Frustrating spins 1/2 on a triangulated polyhedron with 10 vertices

All 10 sites have spin s = 1/2. H = Σ J Sᵢ·Sⱼ over 24 bonds:
J = 1 on 1–8, 2–6, 3–6, 3–8, 4–6, 4–8, 5–6, 6–7, 6–9, 7–8, 8–9, 8–10
J = x on 1–2, 1–3, 1–7, 2–3, 2–7, 3–4, 4–5, 4–10, 5–9, 5–10, 7–9, 9–10
As x rises from 0, bound the first point x* at which the ground state's total spin changes.

Bounds are rounded outwards (lower ones down, upper ones up), and the intercepts and slopes of the states' lines are rounded up. Percentages come from the printed bounds.

Write H = A + xB. For x ≤ 0, Lieb–Mattis applies to the sublattices {1…5,7,9,10} and {6,8}, of spins 8×1/2 = 4 and 2×1/2 = 1, so S = 3. Let E be the lowest energy with S = 3, and F that of the other 5 sectors. Certified diagonalization (<0.1 s) gives, at x = 0:
S | multiplets | energy ≥ | slope ⟨B⟩ ≤
0 | 42 | −2.687 | −1.532
1 | 90 | −3.232 | −0.574
2 | 75 | −3.629 | 0.886
3 | 35 | −3.972 | 2.891
4 | 9 | −0.851 | 2.938
5 | 1 | 2.999 | 3.001

Split B into solvable pieces, with S(…) summing spins:
  0.5 S₃·S(1,2,4) ≥ −0.5×(1/2)×(3/2 + 1) = −0.625; likewise S₄·S(3,5,10), S₇·S(1,2,9) and S₉·S(5,7,10)
  0.25 S(1,2,3)² ≥ 0.25×(1/2)×(3/2) = 0.1875; likewise S(1,2,7)², S(4,5,10)² and S(5,9,10)²
Pairs in several pieces get their full J: 2×0.5 = 1 on 1–2, 1–3, 3–4 (and pairs equivalent by symmetry). Subtract the squares' s(s+1) terms, 3×0.75 = 2.25. So B ≥ −4×0.625 + 4×0.1875 − 2.25 = −4. By Weyl, F ≥ −3.629 − 4x while E's state at x = 0 gives E ≤ −3.971 + 2.891x, so x* ≥ 0.342/6.891 ≥ 0.0496.

E and F are concave, so they lie above their chords and below their states' lines ⟨A⟩ + x⟨B⟩. The spin holds while one of E's lines is under F's chords, and has changed once one of F's lines is under E's chords. A coarse scan first finds the spin changed at x = 0.5, so start there.
x = 0.5: E ≥ −2.545 with line −3.947 + 2.807x, and F ≥ −3.706 (S = 1) with line −3.187 − 1.035x.
  −3.971 + 2.891x minus F's chord is −0.342 at 0 and 1.1805 at 0.5, so x* ≥ 0.5×0.342/1.5225 ≥ 0.112.
  S = 2's line from x = 0, −3.628 + 0.886x, minus E's chord is 0.344 at 0 and −0.64 at 0.5, so x* ≤ 0.5×0.344/0.984 ≤ 0.175.
x = 0.15: E ≥ −3.54 with line −3.97 + 2.873x, and F ≥ −3.497 (S = 2) with line −3.626 + 0.866x.
  [0, 0.15] is safe: at worst, at 0.15, −3.539 < −3.497.
  −3.97 + 2.873x minus F's chord is −0.04205 at 0.15 and 1.1725 at 0.5, so x* ≥ 0.15 + 0.35×0.04205/1.21455 ≥ 0.162.
  −3.626 + 0.866x minus E's chord is 0.0439 at 0.15 and −0.648 at 0.5, so x* ≤ 0.15 + 0.35×0.0439/0.6919 ≤ 0.173.
x = 0.18: E ≥ −3.4532 with line −3.9693 + 2.8681x, and F ≥ −3.4711 (S = 2) with line −3.626 + 0.8608x.
  −3.9693 + 2.8681x minus F's chord is −0.042085 at 0.15 and 0.018058 at 0.18, so x* ≥ 0.15 + 0.03×0.042085/0.060143 ≥ 0.1709.
  −3.626 + 0.8608x minus E's chord is 0.04312 at 0.15 and −0.017856 at 0.18, so x* ≤ 0.15 + 0.03×0.04312/0.060976 ≤ 0.1713.

So 0.1709 ≤ x* ≤ 0.1713. The width is 0.23% of the lower end, and Weyl's bound reached 29% of that end. To first order in x, S = 2 would cross at (−3.629 + 3.972)/(2.891 − 0.886) ≈ 0.171. Classical spins start to cant near 0.167. Further diagonalization finds a ground state with S = 2 at x = 0.172; S = 1 at x = 0.5; S = 0 at x = 1, 1.5, 2, 3, 5 and 10.